The Neumann gap of a polyomino of 14 squares

· · A · · ·
· · B C D ·
E F G H I J
· K L · · ·
· · M N · ·

With ∂ψ/∂n = 0 on the boundary of these 14 unit squares, the continuum −∇² has λ₁ = 0. Bound λ₂. Refine the bounds with high-order elements.

Bounds are rounded outwards (lower ones down, upper ones up). Widths come from the printed bounds.

Let m be the mean of ψ on a square. Over adjacent pairs, Σ(m − m′)² ≤ ∫|∇ψ|², and the variance within the squares is at most ∫|∇ψ|²/π². Adding the variances between and within them gives 1/λ₂ ≤ 1/a + 1/π², where a is the gap of the squares' graph Laplacian.

Dropping CH, DI and KL leaves a tree. Join every pair of squares by its path. By Cauchy–Schwarz, 14/a is at most the largest total length of the paths through one link.

link | smaller side | sizes | each side's summed distances to it | total length
BG | ABCD | 4, 10 | 4, 17 | 4×10 + 10×4 + 4×17 = 148
GH | HIJ | 3, 11 | 3, 19 | 3×11 + 11×3 + 3×19 = 123
GL | LMN | 3, 11 | 3, 19 | 3×11 + 11×3 + 3×19 = 123
FG | EFK | 3, 11 | 2, 20 | 3×11 + 11×2 + 3×20 = 115
HI | IJ | 2, 12 | 1, 30 | 2×12 + 12×1 + 2×30 = 96
LM | MN | 2, 12 | 1, 30 | 2×12 + 12×1 + 2×30 = 96
BC | CD | 2, 12 | 1, 28 | 2×12 + 12×1 + 2×28 = 92
IJ | J | 1, 13 | 0, 42 | 13 + 42 = 55
MN | N | 1, 13 | 0, 42 | 13 + 42 = 55
CD | D | 1, 13 | 0, 40 | 13 + 40 = 53
EF | E | 1, 13 | 0, 32 | 13 + 32 = 45
FK | K | 1, 13 | 0, 32 | 13 + 32 = 45
AB | A | 1, 13 | 0, 30 | 13 + 30 = 43

So a ≥ 7/74 and λ₂ ≥ 0.0936. The full Laplacian has the diagonal (1, 3, 3, 2, 1, 3, 4, 3, 3, 1, 2, 3, 2, 1). With 0.202 taken off it, the pivots are 0.798, 1.54, 2.15, 1.33, 0.798, 1.54, 2.24, 1.29, 0.301, −2.52, 1.14, 1.84, 1.26, 0.0017. Only J's is negative, so a > 0.202 and λ₂ ≥ 0.197. From above, try a bilinear ψ with these corner values:

  ·   ·  −9  −9   ·   ·   ·
  ·   ·  −8  −9 −14 −16   ·
 13  11   2  −6 −13 −19 −22
 13  11   9   2 −13 −20 −22
  ·  12  14  18  23   ·   ·
  ·   ·  20  21  22   ·   ·

Summed from A to N, ∫|∇ψ|² = (4 + 424 + 244 + 118 + 24 + 304 + 676 + 886 + 256 + 40 + 70 + 796 + 168 + 76)/6 = 681, ∫ψ² = (2758 + 1192 + 4090 + 8704 + 5196 + 2590 + 448 + 2452 + 9634 + 15520 + 4792 + 4528 + 12072 + 15910)/36 = 14981/6 and ∫ψ = −1. Without its mean, ψ gives λ₂ ≤ 0.273. On triangles of diameter h, Crouzeix–Raviart elements with Liu's correction, and conforming linear ones, give these lower and upper bounds:

h | edges | lower | upper | width/upper | time
1 | 96 | 0.215 | 0.280 | 23% | 5 ms
1/2 | 360 | 0.234 | 0.260 | 10% | 10 ms
1/4 | 1392 | 0.2421 | 0.2519 | 3.9% | 30 ms
1/8 | 5472 | 0.2450 | 0.2490 | 1.6% | 0.2 s (also bounding λ₃ to λ₆)

The finest mesh also proves λ₃ ≥ ρ = 0.503. For a normalized trial state u of energy Λ < ρ and a field σ with div σ = −Λu and σ·n = 0 on the walls, let η² = ∫|σ − ∇u|². Lehmann–Goerisch gives 1/λ₂ ≤ 1/Λ + ρη²/(Λ²(ρ − Λ)).

degree | triangles | η² | lower | upper Λ | width/upper | time
2 | 56 | 0.0075 | 0.238 | 0.253 | 5.9% | 10 ms
3 | 224, graded | 9.7×10⁻⁵ | 0.24688 | 0.24708 | 0.081% | 30 ms
4 | 392, graded | 2.7×10⁻⁶ | 0.2470020 | 0.2470074 | 0.0022% | 70 ms